Raising a lower bound with T1 and T2 operators, a few at a time: 4 electrons in 4 orbitals of hydrazoic acid with its N1–N2–N3 angle at 180°

Hydrazoic acid (HN₃, SMILES N=[N+]=[N-], with its heavy atoms numbered from the left), with its N1–N2–N3 angle set to 180°. It lies in the xy plane. Bond lengths in Å: N1–N2 1.19; N2–N3 1.12. We keep 4 electrons in 4 localized RHF/6-31G orbitals, and freeze the other 18. Filled in the mean field: 1 = π(N2–N3), 2 = πz(N1–N2). Empty: 3 = π*(N2–N3), 4 = πz*(N1–N2–N3).

Let a_p and b_p remove an up and a down electron from orbital p, and E_pq = a_p†a_q + b_p†b_q. Then H = Σ h_pq E_pq + ½ Σ (pq|rs) (E_pq E_rs − δ_qr E_ps) is defined by these rounded integrals, with h_pq = h_qp and (pq|rs) = (qp|rs) = (rs|pq). Any others are set to zero. That can drop small repulsion integrals, apart from their mean field, which we add to h. With that and the rounding, this H is only a model of the active space. Energies are in millihartree.
h11 = −1933, h22 = −1742, h33 = −1446, h44 = −1497, h13 = −179, h24 = 89
(11|11) = 570, (11|22) = 350, (11|33) = 551, (11|44) = 488, (22|22) = 548, (22|33) = 364, (22|44) = 440, (33|33) = 569, (33|44) = 498, (44|44) = 532
(12|12) = 5, (13|13) = 164, (14|14) = 14, (23|23) = 7, (24|24) = 122, (34|34) = 19
(11|13) = 40, (11|24) = −96, (22|13) = 70, (22|24) = 96, (33|13) = −3, (33|24) = −81, (44|13) = 40, (44|24) = −49
(12|14) = −8, (12|23) = 2, (12|34) = −3, (13|24) = 4, (14|23) = −3, (14|34) = 3, (23|34) = −6

E₀ is the lowest energy of this finite-basis H for N↑ = 2 up and N↓ = 2 down electrons. Write u_p = a_p†a_p and d_p = b_p†b_p for the occupations. ⟨H⟩ is linear in the moments, the expectation values of normal-ordered products, which make up the reduced density matrices (RDMs). As H is real, we can take the state to be real, so that a product and its adjoint have the same moment. We also average every state over exchanging up and down, so that ⟨d1⟩ = ⟨u1⟩ and so on. Minimizing ⟨H⟩ over all values of the moments that meet a chosen set of necessary conditions is a semidefinite program, and gives a lower bound (the variational 2-RDM method, or bootstrap).

The N-representability conditions that we impose are:
- Sum rules: ⟨(N↑ − 2)X⟩ = ⟨(N↓ − 2)X⟩ = 0, where X is 1, a_p†a_q or b_p†b_q.
- The square O†O has ⟨O†O⟩ ≥ 0 for every real combination O of the operators in a chosen basis, so that their moment matrix ⟨A†B⟩ is positive semidefinite. It has a block for each way of changing N↑ and N↓, up to exchanging them: a†a (with b†b and 1), a†b, aa, ba, a†a†, a†b†, a and a†. Complete blocks give the P (pair), Q (hole pair) and G (particle–hole) conditions.

For a cubic operator O, the three-body terms cancel in the anticommutator {O†, O} = O†O + OO†, which we take as its square. So ⟨{O†, O}⟩ ≥ 0 is one more condition on the same moments (Erdahl). Cubic operators in the basis get blocks of their own, with entries ⟨{A†, B}⟩. The blocks are a†aa (with b†ba) and b†aa, which if complete give the T2 condition, and aaa and baa, which give T1. As in the T2′ condition, block a†aa can also take linear operators L′ and L″, through ⟨(O + L′)†(O + L′) + (O + L″)(O + L″)†⟩ ≥ 0. We still write this as ⟨{O†, O}⟩, counting L′ and L″ among O's terms and marking them, as in a1′ and a1″.

This H is small enough to diagonalize, so we do that first. To make a trial state, we take the main kets of the exact lowest state, and optimize and round their amplitudes. This trial state, which we don't normalize, gives an upper bound. In its kets, pq creates the singlet pair a_p†b_q† + a_q†b_p†, and pp creates a_p†b_p†.
ψ = 1000|11 22⟩ − 157|22 33⟩ − 130|11 44⟩ − 37|11 24⟩ + 20|33 44⟩ − 10|22 44⟩ + 8|24 33⟩ − 7|13 22⟩ + 7|14 23⟩ − 4|11 33⟩ − 3|13 44⟩
Its energy is U ≈ −4883.919, and its correlation energy, counted from its first ket, is 42. The orbitals hold 1.95, 1.96, 0.05 and 0.04 electrons. By the gap we mean U minus the lower bound, and by a gain or loss a rise or fall of the lower bound. We also use E₀ to judge our progress and decide when to stop.

We start with every linear and quadratic operator in the basis. The bound is then −4884.642.

At each step we look for single operators or small groups that would rule out the current minimizer, and shortlist them, mainly by cheap estimates that use ψ. We try each candidate by solving again, and keep the one that raises the bound most per operator. Those that we show or work through are picked afterwards: the winner, and a sample that favours large gains and violations. Choices are made before rounding, and ties or very near ties are broken arbitrarily. Gains, losses and computed bounds follow from the rounded gaps, so a very small gain or loss shows as zero. Moments, matrix entries, weights and other diagnostics are each rounded from unrounded values, so they can disagree in the last digits, or show as zero when small. Numbers are computed in floating point unless they are called proved. Proved bounds are rounded outwards, and the windows between them come from the printed numbers, as do percentages. By the minimizer we mean the optimal moments, taken near their analytic centre if they aren't unique.

If a square averages to −v at the minimizer, forcing it up to zero should raise the bound by about kv²/2, where k is its stiffness. A new operator often gains more than that, since it allows other squares too. One extra solve gives the stiffness of every square: 1/k = gᵀ(∇²Φ)⁻¹g, where g is the gradient of that average with respect to the independent moments, and Φ = −μ Σ log det is the interior-point solver's barrier, summed over the blocks and scalar inequalities, at the central path's point with μ = gap/200.

Step 1. The gap is 0.723. We try 22 candidates, and show 12.
(a) The minimizer has ⟨u3d4⟩ = 0.008 (0.000 in ψ) and ⟨a1†b4†b3a2⟩ = 0.006 (0.002 in ψ; coefficient −12 in ⟨H⟩, counting every term with this moment). For A = b3†a3a1, B = b3†a4a2 and C = b4†a3a2,
⟨{A†, A}⟩ = ⟨u3⟩ + ⟨u1u3⟩ − ⟨u1d3⟩ − ⟨u3d3⟩ = 0
⟨{A†, B}⟩ = ⟨a1†a3†a4a2⟩ = 0, ⟨{B†, B}⟩ = ⟨u3⟩ + ⟨u2u4⟩ − ⟨u2d3⟩ − ⟨u3d4⟩ = 0
⟨{A†, C}⟩ = −⟨a1†b4†b3a2⟩ = −0.0059, ⟨{B†, C}⟩ = −⟨a3†b3†b4a4⟩ = −0.0059, ⟨{C†, C}⟩ = ⟨u4⟩ + ⟨u2u3⟩ − ⟨u2d4⟩ − ⟨u3d4⟩ = 0.026
So O = A + B + 0.4C has ⟨{O†, O}⟩ = −0.0053, against 0.0036 in ψ.
Adding b3†a3a1, b3†a4a2 and b4†a3a2 would give the enlarged matrix the lowest eigenvalue −0.0024, whose eigenvector's square has stiffness 100000, which suggests a gain of 0.29. They gain 0.454, though none of them helps alone.
(b) The minimizer has ⟨u3d4⟩ = 0.008 (0.000 in ψ). For A = b3†a4a2 and B = b4†a3a2,
⟨{A†, A}⟩ = ⟨u3⟩ + ⟨u2u4⟩ − ⟨u2d3⟩ − ⟨u3d4⟩ = 0
⟨{A†, B}⟩ = −⟨a3†b3†b4a4⟩ = −0.0059, ⟨{B†, B}⟩ = ⟨u4⟩ + ⟨u2u3⟩ − ⟨u2d4⟩ − ⟨u3d4⟩ = 0.026
So O = A + 0.2B has ⟨{O†, O}⟩ = −0.0013, against 0.00090 in ψ.
Adding b3†a4a2 and b4†a3a2 would give eigenvalue −0.0012 and stiffness 300000, so we expect 0.22. They gain 0.271, though neither helps alone.
(c) The minimizer has ⟨u2d3⟩ = 0.017 (0.024 in ψ) and ⟨a1†b4†b3a2⟩ = 0.006 (0.002 in ψ; coefficient −12 in ⟨H⟩). For A = b3a3a1, B = b3a4a2 and C = b4a4a1,
⟨{A†, A}⟩ = 1 − ⟨u1⟩ − 2⟨u3⟩ + ⟨u1u3⟩ + ⟨u1d3⟩ + ⟨u3d3⟩ = 0
⟨{A†, B}⟩ = ⟨a1†a3†a4a2⟩ = 0, ⟨{B†, B}⟩ = 1 − ⟨u2⟩ − ⟨u3⟩ − ⟨u4⟩ + ⟨u2u4⟩ + ⟨u2d3⟩ + ⟨u3d4⟩ = 0
⟨{A†, C}⟩ = ⟨a3†b3†b4a4⟩ = 0.0059, ⟨{B†, C}⟩ = ⟨a1†b4†b3a2⟩ = 0.0059, ⟨{C†, C}⟩ = 1 − ⟨u1⟩ − 2⟨u4⟩ + ⟨u1u4⟩ + ⟨u1d4⟩ + ⟨u4d4⟩ = 0.026
So O = A + B − 0.4C has ⟨{O†, O}⟩ = −0.0053, against 0.0036 in ψ.
Adding b3a3a1, b4a4a1 and b3a4a2 would give eigenvalue −0.0024 and stiffness 100000, so we expect 0.29. They gain 0.454, though none of them helps alone.
Gains from other candidates: a4†a3a1 and b2†b1a1 → 0.223; a4†a3a1, b2†b1a1 and b3†b4a1 → 0.436; b1†a3a2 and b2†a3a1 → 0.254; b1†a3a2 and b2†a4a2 → 0.195; b3†a3a1 and b4†a3a2 → 0.198; b3a3a1 and b4a4a1 → 0.271; b4a3a1 and b3a3a2 → 0.244; b1a4a1 and b2a4a2 → 0.254; b2a3a2 and b1a4a2 → 0.242.
We keep b3†a3a1, b3†a4a2 and b4†a3a2.

The dual solution is a certificate: it writes ⟨H⟩ as the bound plus nonnegative terms, such as weighted squares. A term's slack is its value in ψ, so the slacks add up to the gap and show where the bound, or ψ, falls short. In a tight certificate, an operator's square can therefore have a large weight only if the operator nearly annihilates ψ. A certificate's split into squares isn't unique, so squares that we quote in different places can come from different splits.

Step 2. The gap is 0.269. We try 22 candidates, and show 6.
Slack in each block or other part of the certificate, leaving out any that rounds to zero: a†a 0.194, a†b 0.024, ba 0.011, a†b† 0.026, b†aa 0.014.
Terms with most slack, taking at most one from each block: the square of a1†a3 + b1†b3 + 0.74 a2†a4 + 0.95 + … with weight 180 has 0.14.
The minimizer has ⟨u3d4⟩ = 0.009 (0.000 in ψ). For A = b3†a4a2, B = b4†a3a2 and C = b2†a4a3,
⟨{A†, A}⟩ = ⟨u3⟩ + ⟨u2u4⟩ − ⟨u2d3⟩ − ⟨u3d4⟩ = 0.00010
⟨{A†, B}⟩ = −⟨a3†b3†b4a4⟩ = −0.0015, ⟨{B†, B}⟩ = ⟨u4⟩ + ⟨u2u3⟩ − ⟨u2d4⟩ − ⟨u3d4⟩ = 0.0225
⟨{A†, C}⟩ = −⟨a2†b2†b3a3⟩ = −0.0040, ⟨{B†, C}⟩ = ⟨a2†b2†b4a4⟩ = −0.128, ⟨{C†, C}⟩ = ⟨u2⟩ − ⟨u2d3⟩ − ⟨u2d4⟩ + ⟨u3u4⟩ = 0.97
So O = A + 0.3B + 0.05C has ⟨{O†, O}⟩ = −0.00059, against 0.0015 in ψ.
Adding b2†a4a3 would give eigenvalue −0.00058 and stiffness 48000, so we expect 0.008. It gains 0.053.
Other candidates:
add | lowest eigenvector of the enlarged matrix | eigenvalue −v | eigenvector's square in ψ | k | kv²/2 | gain
b2†a2a1, b2†a4a3, b4†a4a3 | 0.7 b3†a4a2 − 0.5 b4†a4a3 + 0.4 b4†a3a2 − 0.4 b2†a2a1 + … | −0.0011 | 0.0023 | 25000 | 0.015 | 0.084
b2†a2a1, b4†a4a3 | 0.7 b4†a4a3 − 0.5 b3†a4a2 + 0.4 b2†a2a1 − 0.3 b4†a3a2 + … | −0.00083 | 0.00078 | 120000 | 0.041 | 0.083
b4†a4a3 | 0.7 b4†a4a3 − 0.6 b3†a4a2 − 0.2 b4†a3a2 − 0.2 b3†a3a1 | −0.00053 | 0.00058 | 200000 | 0.028 | 0.058
b1a3a1, b4a4a3 | b1a3a1 − 0.014 b4a4a3 | −0.00012 | 0.000027 | 1200000 | 0.009 | 0.008
b3a3a2, b1a4a3 | b1a4a3 + 0.1 b3a3a2 | −0.00036 | 0.00026 | 240000 | 0.016 | 0.015
We keep b4†a4a3, which takes two electrons from π*(N2–N3) and πz*(N1–N2–N3) and puts one into πz*(N1–N2–N3). The new certificate has b4†a4a3 in the square of b3†a4a2 − 0.22 b4†a4a3 + 0.11 b4†a3a2 + 0.03 b3†a3a1, with weight 568.

Step 3. The gap is 0.211. We try 23 candidates, and show 6.
The minimizer has ⟨u1d2⟩ = 0.962 (0.958 in ψ) and ⟨u3d4⟩ = 0.005 (0.000 in ψ). For A = b1†a4a2, B = b4†a4a3, C = b2†a2a1 and D = b4†a3a2,
⟨{A†, A}⟩ = ⟨u1⟩ − ⟨u1d2⟩ − ⟨u1d4⟩ + ⟨u2u4⟩ = 0.00001
⟨{A†, B}⟩ = −⟨a1†b3†b2a4⟩ = −0.00006, ⟨{B†, B}⟩ = ⟨u4⟩ + ⟨u3u4⟩ − ⟨u3d4⟩ − ⟨u4d4⟩ = 0.00145
⟨{A†, C}⟩ = ⟨a1†b1†b4a2⟩ = −0.00043, ⟨{B†, C}⟩ = 0, ⟨{C†, C}⟩ = ⟨u2⟩ + ⟨u1u2⟩ − ⟨u1d2⟩ − ⟨u2d2⟩ = 0.0015
⟨{A†, D}⟩ = −⟨a1†b3†b4a4⟩ = −0.00014, ⟨{B†, D}⟩ = −⟨u3a2†a4⟩ + ⟨d4a2†a4⟩ = 0.0061, ⟨{C†, D}⟩ = ⟨a1†b4†b2a3⟩ = 0.0029, ⟨{D†, D}⟩ = ⟨u4⟩ + ⟨u2u3⟩ − ⟨u2d4⟩ − ⟨u3d4⟩ = 0.032
So O = A + 0.6B + 0.5C − 0.17D has ⟨{O†, O}⟩ = −0.00036, against 0.00036 in ψ.
Adding b1†a4a2 and b2†a2a1 would give eigenvalue −0.00030 and stiffness 440000, so we expect 0.020. They gain 0.028, and separately they gain 0.001 and 0.025.
Other candidates:
add | eigenvector | −v | in ψ | k | kv²/2 | gain
b2†a2a1 | 0.7 b3†a4a2 − 0.6 b4†a4a3 − 0.4 b2†a2a1 + 0.2 b4†a3a2 + … | −0.00016 | 0.00028 | 820000 | 0.010 | 0.025
b2†a2a1, b4†a2a1 | 0.7 b2†a2a1 − 0.6 b3†a4a2 + 0.4 b4†a4a3 − 0.2 b4†a3a2 + … | −0.00029 | 0.00015 | 440000 | 0.019 | 0.030
b2†a3a2 | 0.8 b3†a3a1 − 0.5 b2†a3a2 + 0.3 b4†a4a3 + 0.2 b3†a4a2 + … | −0.00011 | 0.000053 | 270000 | 0.002 | 0.002
b3a2a1, b1a4a1, b2a4a2 | 0.7 b2a4a2 + 0.7 b3a2a1 − 0.1 b1a4a1 | −0.00033 | 0.000075 | 340000 | 0.019 | 0.020
b1a4a1, b2a4a2 | b2a4a2 − 0.06 b1a4a1 | −0.00011 | 0.000034 | 1600000 | 0.010 | 0.009
We keep b2†a2a1, which takes two electrons from π(N2–N3) and πz(N1–N2) and puts one into πz(N1–N2).

Step 4. The gap is 0.186. We try 22 candidates, and show 10.
Slack by part: a†a 0.134, a†b 0.012, ba 0.007, a†b† 0.016, b†aa 0.017.
Terms with most slack: the square of a1†a3 + b1†b3 + 0.3 a2†a4 + 0.49 + … with weight 276 has 0.076; the square of b3†a4a2 − 0.27 b4†a4a3 − 0.15 b2†a2a1 + 0.12 b4†a3a2 + … with weight 517 has 0.016.
(a) For A = b2a4a2 and B = b1a4a1,
⟨{A†, A}⟩ = 1 − 2⟨u2⟩ − ⟨u4⟩ + ⟨u2u4⟩ + ⟨u2d2⟩ + ⟨u2d4⟩ = 0.000032
⟨{A†, B}⟩ = ⟨a1†b1†b2a2⟩ = 0.00181, ⟨{B†, B}⟩ = 1 − 2⟨u1⟩ − ⟨u4⟩ + ⟨u1u4⟩ + ⟨u1d1⟩ + ⟨u1d4⟩ = 0.035
So O = A − 0.05B has ⟨{O†, O}⟩ = −0.000062, against 0.000029 in ψ.
Adding b1a4a1 and b2a4a2 would give eigenvalue −0.000061 and stiffness 3200000, so we expect 0.006. They gain 0.005, though neither helps alone.
(b) The minimizer has ⟨u1u4⟩ = 0.0146 (0.0175 in ψ) and ⟨u1d4⟩ = 0.0147 (0.0176 in ψ). For A = b3a4a1 and B = b1a4a3,
⟨{A†, A}⟩ = 1 − ⟨u1⟩ − ⟨u3⟩ − ⟨u4⟩ + ⟨u1u4⟩ + ⟨u1d3⟩ + ⟨u3d4⟩ = 0.00002
⟨{A†, B}⟩ = ⟨a1†b3†b1a3⟩ = 0.00016, ⟨{B†, B}⟩ = 1 − ⟨u1⟩ − ⟨u3⟩ − ⟨u4⟩ + ⟨u1d3⟩ + ⟨u1d4⟩ + ⟨u3u4⟩ = 0.00019
So O = A − 0.6B has ⟨{O†, O}⟩ = −0.00010, against 0.000043 in ψ.
Adding b3a4a1 and b1a4a3 would give eigenvalue −0.000070 and stiffness 3700000, so we expect 0.009. They gain 0.006, though neither helps alone.
(c) The minimizer has ⟨u1u4⟩ = 0.0146 (0.0175 in ψ) and ⟨u3d4⟩ = 0.0035 (0.0005 in ψ). For A = b2†a2a1, B = b4†a4a1, C = b3†a4a2 and D = b4†a3a2,
⟨{A†, A}⟩ = ⟨u2⟩ + ⟨u1u2⟩ − ⟨u1d2⟩ − ⟨u2d2⟩ = 0.00155
⟨{A†, B}⟩ = −⟨a2†b4†b2a4⟩ = −0.001444, ⟨{B†, B}⟩ = ⟨u4⟩ + ⟨u1u4⟩ − ⟨u1d4⟩ − ⟨u4d4⟩ = 0.00135
⟨{A†, C}⟩ = ⟨a1†b3†b2a4⟩ = −0.00006, ⟨{B†, C}⟩ = −⟨a1†b3†b4a2⟩ = 0.00004, ⟨{C†, C}⟩ = ⟨u3⟩ + ⟨u2u4⟩ − ⟨u2d3⟩ − ⟨u3d4⟩ = 0.00012
⟨{A†, D}⟩ = ⟨a1†b4†b2a3⟩ = 0.00252, ⟨{B†, D}⟩ = ⟨a1†a4†a3a2⟩ = −0.00044, ⟨{C†, D}⟩ = −⟨a3†b3†b4a4⟩ = −0.0019, ⟨{D†, D}⟩ = ⟨u4⟩ + ⟨u2u3⟩ − ⟨u2d4⟩ − ⟨u3d4⟩ = 0.034
So O = A + B − 0.8C − 0.1D has ⟨{O†, O}⟩ = −0.00026, against 0.000009 in ψ.
Adding b4†a4a1 would give eigenvalue −0.00010 and stiffness 1900000, so we expect 0.010. It gains 0.014.
Gains from other candidates: b1†a3a1, b2†a4a1 and b2†a3a2 → 0.012; b1†a4a2 → 0.003; b2†a3a2 → 0.002; b2†a3a2 and b2†a4a3 → 0.019; b2†a4a3 → 0.001; b4†a2a1 → 0.005; b2a3a2, b4a3a2 and b4a4a3 → 0.005.
We keep b4†a4a1, which takes two electrons from π(N2–N3) and πz*(N1–N2–N3) and puts one into πz*(N1–N2–N3).

Step 5. The gap is 0.172. We try 22 candidates, and show 6.
(a) The minimizer has ⟨u1u4⟩ = 0.0148 (0.0175 in ψ). For A = b4†a4a1, B = b1†a3a1, C = b2†a4a1 and D = b4†a2a1,
⟨{A†, A}⟩ = ⟨u4⟩ + ⟨u1u4⟩ − ⟨u1d4⟩ − ⟨u4d4⟩ = 0.001337
⟨{A†, B}⟩ = −⟨a1†b4†b3a4⟩ = 0.00027, ⟨{B†, B}⟩ = ⟨u1⟩ + ⟨u1u3⟩ − ⟨u1d1⟩ − ⟨u1d3⟩ = 0.0001
⟨{A†, C}⟩ = ⟨a2†a4⟩ − ⟨d1a2†a4⟩ − ⟨d4a2†a4⟩ = −0.00630, ⟨{B†, C}⟩ = −⟨a1†b4†b3a2⟩ = −0.0016, ⟨{C†, C}⟩ = ⟨u2⟩ + ⟨u1u4⟩ − ⟨u1d2⟩ − ⟨u2d4⟩ = 0.0346
⟨{A†, D}⟩ = ⟨u1a2†a4⟩ − ⟨d4a2†a4⟩ = −0.0350, ⟨{B†, D}⟩ = −⟨a1†b2†b3a4⟩ = −0.0058, ⟨{C†, D}⟩ = −⟨a2†b2†b4a4⟩ = 0.128, ⟨{D†, D}⟩ = ⟨u4⟩ + ⟨u1u2⟩ − ⟨u1d4⟩ − ⟨u2d4⟩ = 0.96
So O = A + 0.2B + 0.1C + 0.02D has ⟨{O†, O}⟩ = −0.000079, against 0.000071 in ψ.
Adding b1†a3a1, b2†a4a1 and b4†a2a1 would give eigenvalue −0.00015 and stiffness 920000, so we expect 0.010. They gain 0.026, and separately they gain 0.003, 0.000 and 0.001.
(b) The minimizer has ⟨u1u4⟩ = 0.0148 (0.0175 in ψ). For A = b4†a4a1, B = b2†a4a1 and C = b4†a2a1,
⟨{A†, A}⟩ = ⟨u4⟩ + ⟨u1u4⟩ − ⟨u1d4⟩ − ⟨u4d4⟩ = 0.00134
⟨{A†, B}⟩ = ⟨a2†a4⟩ − ⟨d1a2†a4⟩ − ⟨d4a2†a4⟩ = −0.00630, ⟨{B†, B}⟩ = ⟨u2⟩ + ⟨u1u4⟩ − ⟨u1d2⟩ − ⟨u2d4⟩ = 0.035
⟨{A†, C}⟩ = ⟨u1a2†a4⟩ − ⟨d4a2†a4⟩ = −0.0350, ⟨{B†, C}⟩ = −⟨a2†b2†b4a4⟩ = 0.128, ⟨{C†, C}⟩ = ⟨u4⟩ + ⟨u1u2⟩ − ⟨u1d4⟩ − ⟨u2d4⟩ = 0.96
So O = A + 0.1B + 0.024C has ⟨{O†, O}⟩ = −0.000083, against 0.000064 in ψ.
Adding b2†a4a1 and b4†a2a1 would give eigenvalue −0.00014 and stiffness 1200000, so we expect 0.012. They gain 0.020, and separately they gain 0.000 and 0.001.
Gains from other candidates: b1†a3a1 → 0.003; b2†a4a1, b2†a4a3 and b4†a2a1 → 0.028; b2†a3a2 and b2†a4a3 → 0.013; b1a4a1, b3a4a1 and b3a4a3 → 0.005.
We keep b2†a4a1 and b4†a2a1. To see why b4†a4a1 and b4†a2a1 go together, note that b4†a4a1|11 24⟩ = b4†a2a1|11 22⟩. These kets have amplitudes −37 and 1000 in ψ, so they cancel in b4†a4a1 + 0.037 b4†a2a1. Its square averages to 0.000051 in ψ, against 0.0014 for b4†a4a1 alone. The new certificate has b4†a2a1 in the square of b4†a4a1 − 0.98 b2†a2a1 + 0.16 b2†a4a1 + 0.12 b3†a4a2 + 0.05 b4†a2a1 + …, with weight 208, and its cross terms with b4†a2a1 supply 2.5 of the coefficient 12 of ⟨a1†b3†b4a4⟩ in ⟨H⟩.

Step 6. The gap is 0.152. We try 22 candidates, and show 9.
add | eigenvector | −v | in ψ | k | kv²/2 | gain
b1†a2a1, b1†a4a3, b4†a4a2 | 0.9 b4†a4a2 + 0.5 b1†a2a1 + 0.01 b1†a4a3 | −0.00012 | 0.00010 | 600000 | 0.004 | 0.004
b1†a3a1 | 0.8 b1†a3a1 − 0.5 b2†a2a1 + 0.3 b4†a4a3 + 0.1 b2†a4a1 + … | −0.00019 | 0.000056 | 370000 | 0.007 | 0.006
b1†a4a2 | 0.7 b3†a4a2 − 0.5 b4†a4a1 − 0.4 b1†a4a2 − 0.2 b4†a4a3 + … | −0.0000085 | 0.000014 | 5400000 | <0.001 | 0.001
b2†a3a2 | 0.7 b3†a3a1 − 0.5 b2†a3a2 + 0.5 b4†a4a3 − 0.2 b2†a2a1 + … | −0.000079 | 0.0000049 | 930000 | 0.003 | 0.002
b2†a4a3 | 0.9 b4†a4a3 + 0.3 b3†a4a2 − 0.1 b3†a3a1 + 0.03 b2†a4a3 + … | −0.000076 | 0.000020 | 2000000 | 0.006 | 0.008
b3†a4a1, b4†a4a2 | b4†a4a2 + 0.05 b3†a4a1 | −0.000083 | 0.0000039 | 2100000 | 0.007 | 0.008
b1a2a1, b4a3a1 | b4a3a1 − 0.007 b1a2a1 | −0.000042 | 0.000045 | 2000000 | 0.002 | 0.001
b4a2a1, b2a3a2, b1a4a2 | b1a4a2 − 0.1 b4a2a1 − 0.06 b2a3a2 | −0.000056 | 0.000024 | 2300000 | 0.004 | 0.003
b4a3a1, b3a3a2, b1a4a3 | 0.8 b4a3a1 − 0.6 b1a4a3 − 0.07 b3a3a2 | −0.00023 | 0.000012 | 400000 | 0.011 | 0.012
We keep b2†a4a3, which takes two electrons from π*(N2–N3) and πz*(N1–N2–N3) and puts one into πz(N1–N2). Note that (b4†a4a3)†|11 24⟩ = (b2†a4a3)†|11 22⟩. These kets have amplitudes −37 and 1000 in ψ, so they cancel in the adjoint of b4†a4a3 + 0.037 b2†a4a3. Its square averages to 0.00015 in ψ, against 0.0015 for b4†a4a3 alone. The new certificate has b2†a4a3 in the square of b4†a4a3 − 0.96 b2†a2a1 + 0.77 b3†a4a2 + 0.03 b2†a4a3 + …, with weight 140.

Step 7. The gap is 0.144. We try 17 candidates, and show 8.
add | eigenvector | −v | in ψ | k | kv²/2 | gain
b1†a2a1, b3†a4a1, b4†a4a2 | 0.8 b4†a4a2 + 0.6 b1†a2a1 + 0.07 b3†a4a1 | −0.00016 | 0.000010 | 490000 | 0.006 | 0.005
b1†a3a1 | 0.7 b1†a3a1 + 0.6 b4†a4a3 − 0.4 b2†a2a1 + 0.09 b2†a4a1 + … | −0.00020 | 0.000015 | 470000 | 0.009 | 0.006
b1†a4a2 | 0.7 b1†a4a2 + 0.5 b4†a4a1 − 0.4 b2†a2a1 − 0.2 b3†a4a2 + … | −0.000051 | 0.000031 | 1400000 | 0.002 | 0.004
b2†a3a2 | 0.7 b3†a3a1 − 0.7 b2†a3a2 − 0.09 b2†a2a1 + 0.09 b4†a3a2 + … | −0.000091 | 0.000014 | 630000 | 0.003 | 0.002
b3†a4a1, b4†a4a2 | b4†a4a2 + 0.05 b3†a4a1 | −0.000010 | 0.0000039 | 7000000 | <0.001 | 0.001
b1a2a1, b4a3a1, b1a4a3 | 0.8 b4a3a1 − 0.5 b1a4a3 − 0.009 b1a2a1 | −0.000054 | 0.00010 | 700000 | 0.001 | 0.001
b4a3a1, b3a3a2, b1a4a3 | 0.8 b4a3a1 − 0.6 b1a4a3 − 0.07 b3a3a2 | −0.00016 | 0.000010 | 490000 | 0.006 | 0.005
b2a3a2, b1a4a2, b2a4a3 | b1a4a2 + 0.2 b2a4a3 − 0.08 b2a3a2 | −0.0000076 | 0.000040 | 2900000 | <0.001 | 0.000
We keep b1†a3a1, which takes two electrons from π(N2–N3) and π*(N2–N3) and puts one into π(N2–N3). The new certificate has b1†a3a1 in the square of b3†a3a1 + 0.23 b1†a3a1 + 0.18 b3†a4a2 + 0.12 b4†a4a3 + …, with weight 380, and its cross terms with b1†a3a1 supply 21 of the coefficient 28 of ⟨a1†b4†b1a4⟩ in ⟨H⟩.

Step 8. The gap is 0.138. We try 15 candidates, and show 8.
Slack by part: a†a 0.072, a†b 0.019, ba 0.010, a†b† 0.008, b†aa 0.029.
Terms with most slack: the square of a1†a3 + b1†b3 + 0.16 a3†a1 + 0.17 + … with weight 323 has 0.065; the square of b4†a4a1 − 0.82 b2†a2a1 + 0.62 b4†a4a3 + 0.18 b2†a4a1 + … with weight 234 has 0.025.
add | eigenvector | −v | in ψ | k | kv²/2 | gain
u2a1, u3a1, d1a1, b1†b3a3 | u3a1 − 0.2 b1†b3a3 − 0.2 d1a1 + 0.1 u2a1 | −0.000019 | 0.00048 | 31000 | <0.001 | 0.000
b1†a3a2, b2†a3a1, b3†a2a1, b3†a3a2 | 0.8 b3†a3a2 − 0.6 b2†a3a1 − 0.1 b1†a3a2 − 0.023 b3†a2a1 | −0.00013 | 0.000069 | 1800000 | 0.015 | 0.020
b1†a3a2, b3†a2a1, b3†a3a2 | b3†a3a2 − 0.09 b1†a3a2 − 0.023 b3†a2a1 | −0.000067 | 0.000082 | 3700000 | 0.008 | 0.011
b1†a4a2 | 0.7 b1†a4a2 + 0.5 b4†a4a1 − 0.5 b2†a2a1 − 0.1 b1†a3a1 + … | −0.000053 | 0.000034 | 1400000 | 0.002 | 0.004
b2†a3a2 | 0.6 b1†a3a1 − 0.5 b2†a3a2 − 0.4 b3†a3a1 + 0.3 b2†a2a1 + … | −0.000012 | 0.0000072 | 1000000 | <0.001 | 0.000
b4a3a1, b3a3a2 | b4a3a1 − 0.04 b3a3a2 | −0.0000085 | 0.0000043 | 8300000 | <0.001 | 0.001
b1a4a1, b3a4a1, b2a4a2, b3a4a3 | 0.8 b3a4a1 + 0.6 b2a4a2 − 0.1 b1a4a1 − 0.023 b3a4a3 | −0.00013 | 0.000069 | 1800000 | 0.015 | 0.020
b1a4a1, b2a4a2, b3a4a3 | b2a4a2 − 0.08 b1a4a1 − 0.009 b3a4a3 | −0.000028 | 0.000010 | 8900000 | 0.003 | 0.005
We keep b1†a3a2, b2†a3a1, b3†a2a1 and b3†a3a2. The new certificate has b3†a2a1 in the square of b3†a3a2 − 0.36 b2†a3a1 − 0.09 b1†a3a2 − 0.02 b3†a2a1, with weight 442.

Step 9. The gap is 0.118. We try 15 candidates, and show 9.
(a) The minimizer has ⟨d2a2†a4⟩ = −0.0369 (−0.0366 in ψ; coefficient 384 in ⟨H⟩). For A = b2†a4a2, B = b4†a4a2 and C = b1†a3a2,
⟨{A†, A}⟩ = ⟨u2⟩ + ⟨u2u4⟩ − ⟨u2d2⟩ − ⟨u2d4⟩ = 0.000070
⟨{A†, B}⟩ = ⟨a2†a4⟩ − ⟨d2a2†a4⟩ − ⟨d4a2†a4⟩ = 0.000066, ⟨{B†, B}⟩ = ⟨u4⟩ + ⟨u2u4⟩ − ⟨u2d4⟩ − ⟨u4d4⟩ = 0.00007
⟨{A†, C}⟩ = −⟨a1†b4†b3a2⟩ = −0.0017, ⟨{B†, C}⟩ = −⟨a1†b4†b3a4⟩ = 0.0003, ⟨{C†, C}⟩ = ⟨u1⟩ − ⟨u1d2⟩ − ⟨u1d3⟩ + ⟨u2u3⟩ = 0.042
So O = A − 0.7B + 0.04C has ⟨{O†, O}⟩ = −0.000074, against 0.000035 in ψ.
Adding b2†a4a2 and b4†a4a2 would give eigenvalue −0.000050 and stiffness 5000000, so we expect 0.006. They gain 0.011, and separately they gain 0.000 and 0.000.
(b) The minimizer has ⟨d3a2†a4⟩ = −0.0017 (−0.0010 in ψ; coefficient −324 in ⟨H⟩) and ⟨u2d3⟩ = 0.02411 (0.02378 in ψ). For A = b3†a3a2, B = b3†a4a3, C = b1†a3a2 and D = b3†a2a1,
⟨{A†, A}⟩ = ⟨u3⟩ + ⟨u2u3⟩ − ⟨u2d3⟩ − ⟨u3d3⟩ = 0.000134
⟨{A†, B}⟩ = −⟨u3a2†a4⟩ + ⟨d3a2†a4⟩ = −0.000042, ⟨{B†, B}⟩ = ⟨u3⟩ + ⟨u3u4⟩ − ⟨u3d3⟩ − ⟨u3d4⟩ = 0.00022
⟨{A†, C}⟩ = ⟨a1†a3⟩ − ⟨d2a1†a3⟩ − ⟨d3a1†a3⟩ = −0.00005, ⟨{B†, C}⟩ = ⟨a1†b4†b2a3⟩ = 0.00232, ⟨{C†, C}⟩ = ⟨u1⟩ − ⟨u1d2⟩ − ⟨u1d3⟩ + ⟨u2u3⟩ = 0.0418
⟨{A†, D}⟩ = −⟨u2a1†a3⟩ + ⟨d3a1†a3⟩ = 0.00743, ⟨{B†, D}⟩ = ⟨a1†a2†a4a3⟩ = −0.0071, ⟨{C†, D}⟩ = ⟨a1†b1†b3a3⟩ = −0.1534, ⟨{D†, D}⟩ = ⟨u3⟩ + ⟨u1u2⟩ − ⟨u1d3⟩ − ⟨u2d3⟩ = 0.958
So O = A + 0.5B − 0.1C − 0.02D has ⟨{O†, O}⟩ = −0.000043, against 0.000039 in ψ.
Adding b3†a4a3 would give eigenvalue −0.000034 and stiffness 2500000, so we expect 0.001. It gains 0.004.
Gains from other candidates: b1†a2a1 → 0.001; b1†a4a1 → 0.002; b1†a4a2 → 0.002; b2†a3a2 → 0.001; b2†a4a2, b3†a4a1 and b4†a4a2 → 0.016; b4†a3a1 → 0.001; b2a3a1, b1a4a1 and b1a4a3 → 0.000.
We keep b2†a4a2 and b4†a4a2.

Step 10. The gap is 0.107. We try 14 candidates, and show 6.
The minimizer has ⟨d3a2†a4⟩ = −0.0017 (−0.0010 in ψ; coefficient −324 in ⟨H⟩) and ⟨u2d3⟩ = 0.02411 (0.02378 in ψ). For A = b3†a3a2, B = b3†a4a3, C = b1†a3a2 and D = b3†a2a1,
⟨{A†, A}⟩ = ⟨u3⟩ + ⟨u2u3⟩ − ⟨u2d3⟩ − ⟨u3d3⟩ = 0.000137
⟨{A†, B}⟩ = −⟨u3a2†a4⟩ + ⟨d3a2†a4⟩ = −0.000078, ⟨{B†, B}⟩ = ⟨u3⟩ + ⟨u3u4⟩ − ⟨u3d3⟩ − ⟨u3d4⟩ = 0.00022
⟨{A†, C}⟩ = ⟨a1†a3⟩ − ⟨d2a1†a3⟩ − ⟨d3a1†a3⟩ = −0.00003, ⟨{B†, C}⟩ = ⟨a1†b4†b2a3⟩ = 0.00229, ⟨{C†, C}⟩ = ⟨u1⟩ − ⟨u1d2⟩ − ⟨u1d3⟩ + ⟨u2u3⟩ = 0.0418
⟨{A†, D}⟩ = −⟨u2a1†a3⟩ + ⟨d3a1†a3⟩ = 0.0074, ⟨{B†, D}⟩ = ⟨a1†a2†a4a3⟩ = −0.0070, ⟨{C†, D}⟩ = ⟨a1†b1†b3a3⟩ = −0.153, ⟨{D†, D}⟩ = ⟨u3⟩ + ⟨u1u2⟩ − ⟨u1d3⟩ − ⟨u2d3⟩ = 0.96
So O = A + 0.6B − 0.1C − 0.02D has ⟨{O†, O}⟩ = −0.000084, against 0.000034 in ψ.
Adding b3†a4a3 would give eigenvalue −0.000066 and stiffness 2000000, so we expect 0.004. It gains 0.008.
Gains from other candidates: b1†a2a1 → 0.004; b1†a2a1, b1†a4a1 and b3†a4a3 → 0.011; b1†a4a1 → 0.002; b3†a4a1 → 0.005; b4†a3a1 → 0.003.
We keep b3†a4a3, which takes two electrons from π*(N2–N3) and πz*(N1–N2–N3) and puts one into π*(N2–N3).

Step 11. The gap is 0.099. We try 14 candidates, and show 8.
Slack by part: a†a 0.024, a†b 0.002, ba 0.018, a†b† 0.019, b†aa 0.036.
Terms with most slack: the square of a1†a3 + b1†b3 + 0.16 a3†a1 + 0.16 b3†b1 + … with weight 146 has 0.024; the square of b3†a3a2 − 0.25 b2†a3a1 + 0.22 b2†a4a2 − 0.12 b4†a4a2 + … with weight 604 has 0.018.
add | eigenvector | −v | in ψ | k | kv²/2 | gain
b1†a2a1 | 0.7 b2†a4a2 − 0.6 b1†a2a1 − 0.3 b3†a3a2 − 0.2 b3†a4a3 + … | −0.000029 | 0.000027 | 1900000 | 0.001 | 0.001
b1†a2a1, b3†a4a1 | 0.7 b1†a2a1 − 0.6 b2†a4a2 + 0.3 b4†a4a2 + 0.2 b3†a3a2 + … | −0.000051 | 0.000025 | 1800000 | 0.002 | 0.009
b1†a4a1 | 0.5 b2†a4a2 − 0.5 b1†a4a1 − 0.4 b4†a4a2 − 0.4 b3†a4a3 + … | −0.000025 | 0.000020 | 1400000 | <0.001 | 0.002
b1†a4a1, b1†a4a3, b3†a4a1 | 0.6 b1†a4a1 + 0.6 b4†a4a2 − 0.4 b2†a4a2 − 0.3 b3†a4a3 + … | −0.000058 | 0.000025 | 1400000 | 0.002 | 0.011
b1†a4a3 | 0.7 b4†a4a2 − 0.5 b2†a4a2 − 0.4 b3†a3a2 + 0.006 b1†a4a3 + … | −0.000012 | 0.000013 | 32000000 | 0.002 | 0.004
b3†a4a1 | 0.7 b4†a4a2 − 0.6 b2†a4a2 + 0.2 b2†a3a1 + 0.03 b3†a4a1 + … | −0.000012 | 0.0000021 | 35000000 | 0.003 | 0.005
b4†a3a1 | 0.6 b4†a4a2 − 0.5 b2†a3a1 − 0.4 b4†a3a1 − 0.4 b2†a4a2 + … | −0.000013 | 0.0000053 | 24000000 | 0.002 | 0.004
b4a3a1, b1a3a2, b3a3a2 | b4a3a1 − 0.3 b1a3a2 − 0.04 b3a3a2 | −0.0000039 | 0.0000095 | 5500000 | <0.001 | 0.000
We keep b3†a4a1, which takes two electrons from π(N2–N3) and πz*(N1–N2–N3) and puts one into π*(N2–N3). The new certificate has b3†a4a1 in the square of b2†a4a2 − 0.97 b4†a4a2 − 0.1 b3†a4a3 − 0.03 b3†a4a1 + …, with weight 290.

Step 12. The gap is 0.094. We try 10 candidates, and show 6.
add | eigenvector | −v | in ψ | k | kv²/2 | gain
b1†a2a1 | 0.7 b1†a2a1 − 0.6 b2†a4a2 + 0.3 b3†a3a2 + 0.2 b3†a4a3 + … | −0.000035 | 0.000027 | 2100000 | 0.001 | 0.004
b1†a4a1 | 0.6 b4†a4a2 − 0.4 b2†a4a2 + 0.4 b1†a4a1 + 0.4 b3†a4a3 + … | −0.000021 | 0.000013 | 2000000 | <0.001 | 0.002
b1†a4a1, b1†a4a3 | 0.7 b1†a4a1 + 0.5 b4†a4a2 − 0.4 b3†a4a3 − 0.3 b2†a4a2 + … | −0.000045 | 0.000033 | 1300000 | 0.001 | 0.006
b1†a4a2 | 0.7 b1†a4a2 − 0.6 b2†a2a1 + 0.4 b4†a4a1 + 0.09 b2†a4a1 + … | −0.000012 | 0.000021 | 2100000 | <0.001 | 0.000
b1†a4a3 | 0.7 b3†a4a3 − 0.7 b3†a3a2 + 0.08 b2†a3a1 + 0.015 b1†a4a3 + … | −0.000018 | 0.000034 | 6100000 | 0.001 | 0.001
b2†a3a2 | 0.7 b1†a3a1 − 0.7 b2†a3a2 + 0.1 b3†a4a2 + 0.06 b4†a3a2 + … | −0.000018 | 0.000013 | 310000 | <0.001 | 0.000
We keep b1†a2a1, which takes two electrons from π(N2–N3) and πz(N1–N2) and puts one into π(N2–N3). The new certificate has b1†a2a1 in the square of b3†a3a2 + 0.99 b1†a2a1 − 0.33 b2†a3a1 − 0.17 b1†a3a2 + …, with weight 144, and its cross terms with b1†a2a1 supply 49 of the coefficient 272 of ⟨u2a1†a3⟩ in ⟨H⟩.

Step 13. The gap is 0.090. We try 9 candidates, and show 3.
Gains from some candidates: b1†a4a3 → 0.002; b1†a4a1 → 0.002; b2†a3a2 → 0.001.
A larger group can help where its members can't. So when progress is slow, we may also add many of a block's operators at once, and repeatedly drop those that the certificate needs least. Of the groups along the way that are small enough for one step (never over 14) and keep over 15% of the gain that the pruning starts with, we take the one that gains most per operator. Blocks that are hardly violated or lack fewer than four operators are left out. A dash means that the operators added gain too little to be worth pruning, or that pruning left no such group. In block a†aa the pruning starts from only 64 of the missing operators.
block | lowest eigenvalue if complete | missing operators | gain from all | group left by pruning | its gain | per operator
a†aa | −0.00059 | 96 | 0.084 | a1†a3a2, a3†a2a1, b1†b3a2, b1†b4a3, b2†b1a1, d2a2, b2†b3a3, d2a4, b2†b4a4, b3†b1a2, d3a4, d4a2, d4a4, a2″ | 0.032 | 0.0023
b†aa | −0.000021 | 5 | 0.003 | – | – | –
baa | −0.000021 | 24 | 0.003 | – | – | –
We keep b1†a4a3, which takes two electrons from π*(N2–N3) and πz*(N1–N2–N3) and puts one into π(N2–N3).

With 20 operators added, the bound is −4884.007 and the gap is 0.088. We stop here, after trying one more step and undoing it, because its best candidate, a1†a3a2, a3†a2a1, u3a4, u4a2, b1†b3a2, b1†b4a3, d1a4, b2†b1a1, b2†b4a2, b2†b3a3, b2†b4a4, b3†b4a1, b3†b1a2 and d4a2, found by adding many operators at once and pruning them, would gain 0.017, which is only 0.0012 per operator.

To judge what completing one block would gain, we can add up kv²/2 over the negative eigenvectors that it would have at the last minimizer:
block | lowest eigenvalue | Σ kv²/2 | gain
a†aa | −0.00058 | 0.063 | 0.082
b†aa | −0.000014 | <0.001 | 0.001
aaa | 0 | 0 | 0.000
baa | −0.000014 | <0.001 | 0.001
Completing every cubic block would leave a gap of 0.006.

To see which of the first 12 choices still matter, we take each out of the final basis in turn:
operators | gain when added | loss if removed now
b3†a3a1, b3†a4a2, b4†a3a2 | 0.454 | 0.014
b4†a4a3 | 0.058 | 0.010
b2†a2a1 | 0.025 | 0.003
b4†a4a1 | 0.014 | 0.003
b2†a4a1, b4†a2a1 | 0.020 | 0.010
b2†a4a3 | 0.008 | 0.005
b1†a3a1 | 0.006 | 0.000
b1†a3a2, b2†a3a1, b3†a2a1, b3†a3a2 | 0.020 | 0.033
b2†a4a2, b4†a4a2 | 0.011 | 0.017
b3†a4a3 | 0.008 | 0.002
b3†a4a1 | 0.005 | 0.005
b1†a2a1 | 0.004 | 0.005

The sum-of-squares certificate for the conditions that we chose, rounded to rational numbers and verified in exact arithmetic, proves E₀ ≥ −4884.007. These are some of its main squares:
weight | operator | slack
498 | b4a4 − 0.12 b4a2 − 0.12 b2a4 + 0.12 b2a2 + … | 0.016
472 | a2†b2† − 0.16 a1†b3† − 0.16 a3†b1† + 0.12 a4†b4† + … | 0.008
448 | b3a3 − 0.24 b4a2 − 0.24 b2a4 + 0.16 b1a1 + … | 0.004
657 | b3†a3a2 + 0.26 b1†a2a1 − 0.18 b2†a3a1 − 0.09 b1†a3a2 + … | 0.026
311 | b4†a4a3 − 0.68 b3†a4a2 − 0.11 b4†a3a2 − 0.08 b3†a3a1 + … | 0.002
281 | b2†a2a1 − 0.21 b4†a4a1 − 0.12 b1†a3a1 − 0.1 b3†a4a2 + … | 0.006
Note that b3a3|22 33⟩ = b1a1|11 22⟩. These kets have amplitudes −157 and 1000 in ψ, so they cancel in b3a3 + 0.16 b1a1. Its square averages to 0.00003 in ψ, against 0.024 for b3a3 alone.
Since b2†a3a1 puts an electron into the nearly full πz(N1–N2), and its adjoint puts an electron into the nearly full π(N2–N3), both nearly annihilate ψ, and its square averages to only 0.0001 there.
Since b3†a4a2 takes an electron from the nearly empty πz*(N1–N2–N3), and its adjoint puts an electron into the nearly full πz(N1–N2), both nearly annihilate ψ, and its square averages to only 0.0001 there.

With the trial state, we have proved −4884.007 ≤ E₀ ≤ −4883.918, a window of 0.089, or 0.21% of ψ's correlation energy. Our earlier diagonalization gave E₀ ≈ −4883.924, so the lower bound is off by 0.083 and the upper by 0.006.